Lower bounds from spin-reflection positivity for a 12-site piece of the square lattice in the extended Hubbard model

The sites, with one orbital each, lie on a square grid:

 1   2   3   4
 5   6   7   8   9
10          11  12

The 15 nearest-neighbour bonds are 1–2–3–4, 5–6–7–8–9, 11–12, 1–5, 2–6, 3–7, 4–8, 5–10, 8–11 and 9–12. The Hamiltonian is H = −t Σ hᵢⱼ + U Σ nᵢ↑nᵢ↓ + V Σ (nᵢ − 1)(nⱼ − 1), where hᵢⱼ = Σσ (c†ᵢσ cⱼσ + h.c.) hops along a bond. Here t = 1, U = 4 and V = 1 on the bonds, so energies are in units of t.

E(M) is the lowest energy of this finite lattice model with 12 electrons and Sᶻ = M, that is, with total spin at least M. We certify these energies and the spin gap.

Bounds are rounded outwards (lower ones down, upper ones up), unless marked ≈. Differences and percentages come from the printed numbers, and errors marked < are rounded up.

Sites 1, 3, 6, 8, 10 and 12 form one sublattice, against six in the other, and we start from half the difference, M = 0. Exchange particles and holes for the down spins, with a sign on one sublattice. A state becomes a 924×924 matrix W, indexed by the occupations a of six up electrons and b of six down holes. H acts as L(W) = TW + WT + D∘W, where T is the spinless hopping, ∘ multiplies entries, and D(a, b) = ½Σᵢⱼ Vᵢⱼ(aᵢ − bᵢ)(aⱼ − bⱼ) with Vᵢᵢ = 4. Moving one electron from site 1 to 2 costs D = 4 − 1 = 3. The matrix V has no eigenvalue below 1.24, so the cross term −a·Vb is minus a Gram matrix.

Replacing a Hermitian W by |W| can't raise that term and changes no other, so some lowest state has W₀ ⪰ 0 (Lieb). If W ≻ 0 and L(W) ⪰ eW, then E(0) tr(W₀W) = tr(W₀L(W)) ≥ e tr(W₀W). This matrix form of Barta's bound needs only 924×924 factorizations for 853,776 amplitudes. The one-electron levels are ±2.752, ±2.144, ±1.433, ±0.705, ±0.531 and 0 (twice). W = 1 has L(W) = 2T, so the lowest six give e ≈ 2×(−7.565) = −15.130. The best determinant found gives −7.60669 and a converged Lanczos vector −8.53514. Errors below are measured from the latter, as shares of the correlation energy between the two, 0.92845.

The matrix exp(−βT) is a projected spin-density-wave state, and multiplying its entries by exp(−gD), a Jastrow factor, keeps it positive. With tr W² = 1 and δ = 10⁻⁷ added to the diagonal, the largest e and the Rayleigh quotient bracket E(0) (a dash is below −100):

β | g = 0 | g = 0.05 | g = 0.1 | g = 0.2 | g = 0.3
0.3 | [−10.7, −6.5] | [−11.1, −6.0] | [−11.5, −5.5] | [−12.3, −4.4] | [−12.9, −3.4]
0.5 | [−15.6, −7.72] | [−10.0, −7.56] | [−10.2, −7.2] | [−11.1, −6.2] | [−11.9, −5.0]
0.7 | [−51, −7.79] | [−16.4, −8.00] | [−9.49, −7.93] | [−10.4, −7.2] | [−11.3, −6.1]
1.5 | [–, −6.8] | [−51, −7.68] | [−20, −8.17] | [−10.4, −8.27] | [−10.8, −7.57]
3 | [–, −6.1] | [−64, −7.1] | [−30, −7.82] | [−15.9, −8.26] | [−14.0, −7.84]
10 | [–, −5.9] | [–, −6.9] | [−79, −7.62] | [−49, −8.13] | [−39, −7.80]

The best lower bound here, at β = 0.7 and g = 0.1, errs by 103%, and the best upper bound, at β = 1.5 and g = 0.2, by 29%. Lanczos vectors grown from W = 1 needn't be positive, so δ is tuned for their lower bounds.

steps | least eigenvalue of W | δ | E(0) ≥ | error | E(0) ≤ | error
4 | −0.02 | 0.03 | −10.78 | 242% | −7.379 | 125%
8 | −0.005 | 0.03 | −9.83 | 139% | −8.317 | 23%
12 | −0.004 | 0.03 | −10.99 | 264% | −8.492 | 4.6%
16 | −6×10⁻⁴ | 0.003 | −10.16 | 175% | −8.5282 | 0.75%
24 | −2×10⁻⁷ | 3×10⁻⁴ | −8.88 | 37% | −8.53508 | 0.0065%
32 | 2×10⁻⁶ | 3×10⁻⁵ | −8.565 | 3.2% | −8.53514 | <0.002%

After 103 Lanczos steps, W's eigenvalues begin 0.547, 0.547, 0.212, 0.212 and 0.160. With δ = 10⁻⁹ it proves −8.53515 ≤ E(0) ≤ −8.53514, in 5.8 s. Other sectors go the same way.

M | size of W | free electrons | E(M) ≥ | E(M) ≤ | E(M) − E(M − 1)
0 | 924 | −15.130 | −8.5352 | −8.5351 | –
1 | 792 | −15.130 | −8.3688 | −8.3687 | [0.1663, 0.1665]
2 | 495 | −14.068 | −7.8294 | −7.8293 | [0.5393, 0.5395]
3 | 220 | −12.658 | −6.9716 | −6.9715 | [0.8577, 0.8579]
4 | 66 | −9.792 | −5.3972 | −5.3971 | [1.5743, 1.5745]
5 | 12 | −5.504 | −2.9856 | −2.9855 | [2.4115, 2.4117]
6 | 1 | 0.000 | 0.0000 | 0.0000 | [2.9855, 2.9856]

So the ground state is a singlet, and the lowest state of higher spin is 0.1663 to 0.1665 above it, against 0.000 for free electrons.